From D towards DQG, one inequality at a time: the H₆²⁺ zigzag at 2.5 Å, (4e, 6o)

The 6 protons lie in order along a strip of equilateral triangles with the side 2.5 Å. H is the Coulomb Hamiltonian of 4 electrons in all 6 orbitals of STO-6G, taken as natural orbitals of the lowest ¹Ag. This finite model is defined by its integrals in double precision, and its lower bounds say nothing about the continuum.

Orbitals (C2h labels; main atomic weights):
1 (ag): σ; H3/H4 1s 49%, H2/H5 1s 35%
2 (bu): σ; H2/H5 1s 38%, H3/H4 1s 33%
3 (bu): σ*; H3/H4 1s 58%, H2/H5 1s 42%
4 (ag): σ*; H3/H4 1s 49%, H2/H5 1s 46%
5 (ag): σ*; H1/H6 1s 80%, H2/H5 1s 19%
6 (bu): σ*; H1/H6 1s 70%, H2/H5 1s 21%

The determinant Φ with occupations |220000⟩ lies at −1.5615 hartree. E is H's lowest singlet eigenvalue, in millihartree (mEh) from there, and −E will be called the correlation energy. Starting from the D lower bound, how much does each short violated inequality of type Q or G buy?

Energy bounds are rounded outwards (lower ones down, upper ones up). The gaps and percentages that follow come from the printed numbers.

⟨H⟩ is linear in the one- and two-electron density matrices (the moments), so its minimum under conditions that every state obeys is a lower bound, here certified in interval arithmetic. The minimizing moments are called the optimum. With annihilators a, occupations n = a†a and their total N, ⟨B†B⟩ ≥ 0 for any linear combination B of monomials aa (D), a†a† (Q) or a†a (G). The moments are spin-invariant, and obey the sum rules ⟨X(N − 4)⟩ = ⟨XS_z⟩ = 0 for X = 1 or a†a.

Full CI (57 ¹Ag functions) gives a state Ψ with the leading weights |220000⟩ 0.537, |111100⟩ 0.171, |022000⟩ 0.051, |002200⟩ 0.048, |202000⟩ 0.045, |200200⟩ 0.043 and occupations 1.490, 1.449, 0.488, 0.438, 0.073, 0.063. With such a weight, Φ may lie well above the Hartree–Fock determinant, which would make relative gaps look smaller. Ψ proves E ≤ −299.40 and is numerically exact, so a lower bound's gap to that is its own slack. D gives E ≥ −534.7, a gap of 79% of the correlation energy, and DQG gives E ≥ −308.58 (3.1%, in 0.07 s). Each step below finds a few monomials that expose a violation in the last optimum, imposes the condition on all their combinations (a small block of its matrix), and minimizes again. Progress is given as a share of the way from D to DQG. Moments are uncertified, and those of the D optimum include the occupations 1.642, 1.632, 0.304, 0.278, 0.080, 0.064.

Step 1. The optimum violates G on orbitals 1, 2 [σ]. Take B₁ = a†₂↓a₁↓ and B₂ = a†₁↑a₂↑.
rounded mean of | Ψ | D
B₁†B₁ = n₁↓(1−n₂↓) = n₁↓ − n₁↓n₂↓ | 0.206 | 0.055
B₂†B₂ = (1−n₁↑)n₂↑ = n₂↑ − n₁↑n₂↑ | 0.186 | 0.050
B₁†B₂ = a†₁↓a₂↓a†₁↑a₂↑ = a†₁↑a†₁↓a₂↓a₂↑ | 0.093 | −1.148
In the last column the cross term's size exceeds the Cauchy–Schwarz limit √(0.055×0.050) = 0.052. For B = B₁ + B₂, ⟨B†B⟩ = 0.055 + 0.050 − 2×1.148 = −2.191, against 0.578 in Ψ. Then E ≥ −506.9, up by 27.8, and 12% of the way.

Step 2. The optimum violates G on orbitals 1, 2 [σ] and 3, 4 [σ*]. Take B₁ = a†₁↑a₃↑ and B₂ = a†₂↓a₄↓.
rounded mean of | Ψ | after step 1
B₁†B₁ = (1−n₁↑)n₃↑ = n₃↑ − n₁↑n₃↑ | 0.154 | 0.117
B₂†B₂ = (1−n₂↓)n₄↓ = n₄↓ − n₂↓n₄↓ | 0.143 | 0.108
B₁†B₂ = a†₃↑a₁↑a†₂↓a₄↓ = −a†₂↓a†₃↑a₄↓a₁↑ | −0.001 | −0.395
In the last column the cross term's size exceeds the Cauchy–Schwarz limit √(0.117×0.108) = 0.112. For B = B₁ + B₂, ⟨B†B⟩ = 0.117 + 0.108 − 2×0.395 = −0.565, against 0.295 in Ψ. Then E ≥ −493.6, up by 13.3, and 18% of the way.

Step 3. The optimum violates G on orbitals 2 [σ] and 3 [σ*]. Take B₁ = a†₂↑a₃↓ and B₂ = a†₃↑a₃↓.
rounded mean of | Ψ | after step 2
B₁†B₁ = (1−n₂↑)n₃↓ = n₃↓ − n₂↑n₃↓ | 0.148 | 0.253
B₂†B₂ = (1−n₃↑)n₃↓ = n₃↓ − n₃↑n₃↓ | 0.092 | 0.037
B₁†B₂ = −n₃↓a†₃↑a₂↑ | −0.009 | −0.337
In the last column the cross term's size exceeds the Cauchy–Schwarz limit √(0.253×0.037) = 0.097. For B = B₁ + B₂, ⟨B†B⟩ = 0.253 + 0.037 − 2×0.337 = −0.384, against 0.222 in Ψ. Then E ≥ −488.7, up by 4.9, and 20% of the way.

Step 4. The optimum violates G on orbitals 1 [σ] and 3 [σ*]. Take B₁ = a†₃↓a₁↓ and B₂ = a†₁↑a₃↑.
rounded mean of | Ψ | after step 3
B₁†B₁ = n₁↓(1−n₃↓) = n₁↓ − n₁↓n₃↓ | 0.655 | 0.304
B₂†B₂ = (1−n₁↑)n₃↑ = n₃↑ − n₁↑n₃↑ | 0.154 | 0.154
B₁†B₂ = a†₁↓a₃↓a†₁↑a₃↑ = a†₁↑a†₁↓a₃↓a₃↑ | −0.221 | −0.358
In the last column the cross term's size exceeds the Cauchy–Schwarz limit √(0.304×0.154) = 0.216. For B = B₁ + B₂, ⟨B†B⟩ = 0.304 + 0.154 − 2×0.358 = −0.258, against 0.367 in Ψ. Then E ≥ −487.8, up by 0.9, and 21% of the way.

Step 5. The optimum violates G on orbitals 1, 2 [σ] and 3 [σ*]. Take B₁ = a†₂↓a₁↓, B₂ = a†₃↓a₁↓ and B₃ = a†₁↑a₃↑.
rounded mean of | Ψ | after step 4
B₁†B₁ = n₁↓(1−n₂↓) = n₁↓ − n₁↓n₂↓ | 0.206 | 0.368
B₂†B₂ = n₁↓(1−n₃↓) = n₁↓ − n₁↓n₃↓ | 0.655 | 0.367
B₃†B₃ = (1−n₁↑)n₃↑ = n₃↑ − n₁↑n₃↑ | 0.154 | 0.194
B₁†B₂ = −n₁↓a†₃↓a₂↓ | 0.006 | −0.184
B₁†B₃ = a†₁↓a₂↓a†₁↑a₃↑ = −a†₁↑a†₁↓a₃↑a₂↓ | −0.005 | −0.283
B₂†B₃ = a†₁↓a₃↓a†₁↑a₃↑ = a†₁↑a†₁↓a₃↓a₃↑ | −0.221 | −0.266
For B = B₁ + B₂ + B₃, the last column gives ⟨B†B⟩ = 0.368 + 0.367 + 0.194 − 2×0.184 − 2×0.283 − 2×0.266 = −0.537, against 0.575 in Ψ. Then E ≥ −484.1, up by 3.7, and 22% of the way.

Step 6. The optimum violates G on orbitals 1, 2 [σ] and 3, 4 [σ*]. Take B₁ = a†₂↓a₁↓, B₂ = a†₁↑a₂↑ and B₃ = a†₃↓a₄↓.
rounded mean of | Ψ | after step 5
B₁†B₁ = n₁↓(1−n₂↓) = n₁↓ − n₁↓n₂↓ | 0.206 | 0.349
B₂†B₂ = (1−n₁↑)n₂↑ = n₂↑ − n₁↑n₂↑ | 0.186 | 0.235
B₃†B₃ = (1−n₃↓)n₄↓ = n₄↓ − n₃↓n₄↓ | 0.170 | 0.163
B₁†B₂ = a†₁↓a₂↓a†₁↑a₂↑ = a†₁↑a†₁↓a₂↓a₂↑ | 0.093 | −0.286
B₁†B₃ = a†₁↓a₂↓a†₃↓a₄↓ = a†₁↓a†₃↓a₄↓a₂↓ | −0.080 | −0.117
B₂†B₃ = a†₂↑a₁↑a†₃↓a₄↓ = a†₂↑a†₃↓a₄↓a₁↑ | −0.090 | −0.198
For B = B₁ + B₂ + B₃, the last column gives ⟨B†B⟩ = 0.349 + 0.235 + 0.163 − 2×0.286 − 2×0.117 − 2×0.198 = −0.455, against 0.408 in Ψ. Then E ≥ −471.4, up by 12.7, and 28% of the way.

Step 7. The optimum violates G on orbitals 1, 2 [σ] and 5, 6 [σ*]. Take B₁ = a†₂↑a₆↓ and B₂ = a†₁↑a₅↓.
rounded mean of | Ψ | after step 6
B₁†B₁ = (1−n₂↑)n₆↓ = n₆↓ − n₂↑n₆↓ | 0.021 | 0.104
B₂†B₂ = (1−n₁↑)n₅↓ = n₅↓ − n₁↑n₅↓ | 0.018 | 0.045
B₁†B₂ = a†₆↓a₂↑a†₁↑a₅↓ = −a†₁↑a†₆↓a₅↓a₂↑ | −0.009 | −0.236
In the last column the cross term's size exceeds the Cauchy–Schwarz limit √(0.104×0.045) = 0.068. For B = B₁ + B₂, ⟨B†B⟩ = 0.104 + 0.045 − 2×0.236 = −0.323, against 0.021 in Ψ. Then E ≥ −463.7, up by 7.7, and 31% of the way.

Step 8. The optimum violates G on orbitals 1, 2 [σ] and 3, 4, 5, 6 [σ*]. Take B₁ = a†₃↑a₄↓, B₂ = a†₂↑a₅↓ and B₃ = a†₁↑a₆↓.
rounded mean of | Ψ | after step 7
B₁†B₁ = (1−n₃↑)n₄↓ = n₄↓ − n₃↑n₄↓ | 0.081 | 0.248
B₂†B₂ = (1−n₂↑)n₅↓ = n₅↓ − n₂↑n₅↓ | 0.029 | 0.125
B₃†B₃ = (1−n₁↑)n₆↓ = n₆↓ − n₁↑n₆↓ | 0.018 | 0.059
B₁†B₂ = a†₄↓a₃↑a†₂↑a₅↓ = −a†₂↑a†₄↓a₅↓a₃↑ | 0.001 | 0.155
B₁†B₃ = a†₄↓a₃↑a†₁↑a₆↓ = −a†₁↑a†₄↓a₆↓a₃↑ | 0.001 | 0.116
B₂†B₃ = a†₅↓a₂↑a†₁↑a₆↓ = −a†₁↑a†₅↓a₆↓a₂↑ | −0.012 | −0.088
For B = B₁ − B₂ − B₃, the last column gives ⟨B†B⟩ = 0.248 + 0.125 + 0.059 − 2×0.155 − 2×0.116 − 2×0.088 = −0.286, against 0.100 in Ψ. Then E ≥ −458.9, up by 4.8, and 34% of the way.

Step 9. The optimum violates G on orbitals 1 [σ] and 4, 5 [σ*]. Take B₁ = a†₄↑a₁↓ and B₂ = a†₁↑a₅↓.
rounded mean of | Ψ | after step 8
B₁†B₁ = n₁↓(1−n₄↑) = n₁↓ − n₁↓n₄↑ | 0.657 | 0.475
B₂†B₂ = (1−n₁↑)n₅↓ = n₅↓ − n₁↑n₅↓ | 0.018 | 0.065
B₁†B₂ = a†₁↓a₄↑a†₁↑a₅↓ = −a†₁↑a†₁↓a₅↓a₄↑ | −0.011 | 0.296
In the last column the cross term's size exceeds the Cauchy–Schwarz limit √(0.475×0.065) = 0.176. For B = B₁ − 2B₂, ⟨B†B⟩ = 0.475 + 4×0.065 − 4×0.296 = −0.449, against 0.773 in Ψ. Then E ≥ −457.7, up by 1.2, and 34% of the way.

Step 10. The optimum violates G on orbitals 1 [σ] and 3, 6 [σ*]. Take B₁ = a†₃↓a₁↓, B₂ = a†₁↑a₆↑ and B₃ = a†₁↑a₃↑.
rounded mean of | Ψ | after step 9
B₁†B₁ = n₁↓(1−n₃↓) = n₁↓ − n₁↓n₃↓ | 0.655 | 0.341
B₂†B₂ = (1−n₁↑)n₆↑ = n₆↑ − n₁↑n₆↑ | 0.016 | 0.166
B₃†B₃ = (1−n₁↑)n₃↑ = n₃↑ − n₁↑n₃↑ | 0.154 | 0.133
B₁†B₂ = a†₁↓a₃↓a†₁↑a₆↑ = −a†₁↑a†₁↓a₆↑a₃↓ | 0.015 | −0.212
B₁†B₃ = a†₁↓a₃↓a†₁↑a₃↑ = a†₁↑a†₁↓a₃↓a₃↑ | −0.221 | −0.209
B₂†B₃ = (1 − n₁↑)a†₆↑a₃↑ | −0.004 | −0.057
For B = B₁ + B₂ + B₃, the last column gives ⟨B†B⟩ = 0.341 + 0.166 + 0.133 − 2×0.212 − 2×0.209 − 2×0.057 = −0.316, against 0.405 in Ψ. Then E ≥ −456.7, up by 1.0, and 34% of the way.

Some later steps, taken in the same way:
step | type | the block's lowest eigenvalue | E ≥ | of the way | gap over −E
15 | G | −0.057 | −450.5 | 37% | 50%
20 | G | −0.026 | −447.5 | 39% | 49%
30 | G | −0.00040 | −446.1 | 39% | 49%
32 | G | −0.00041 | −446.1 | 39% | 49%

At step 10, withdrawing the block of step 1, 2, 3, 4, 5, 6, 7, 8, 9 or 10 would cost under 0.1, under 0.1, under 0.1, under 0.1, under 0.1, 20.0, 0.1, 6.5, 0.3 or 1.0 mEh. After step 32 the search finds nothing more to add. After step 32, the whole matrix still has an eigenvalue of −0.72 in G.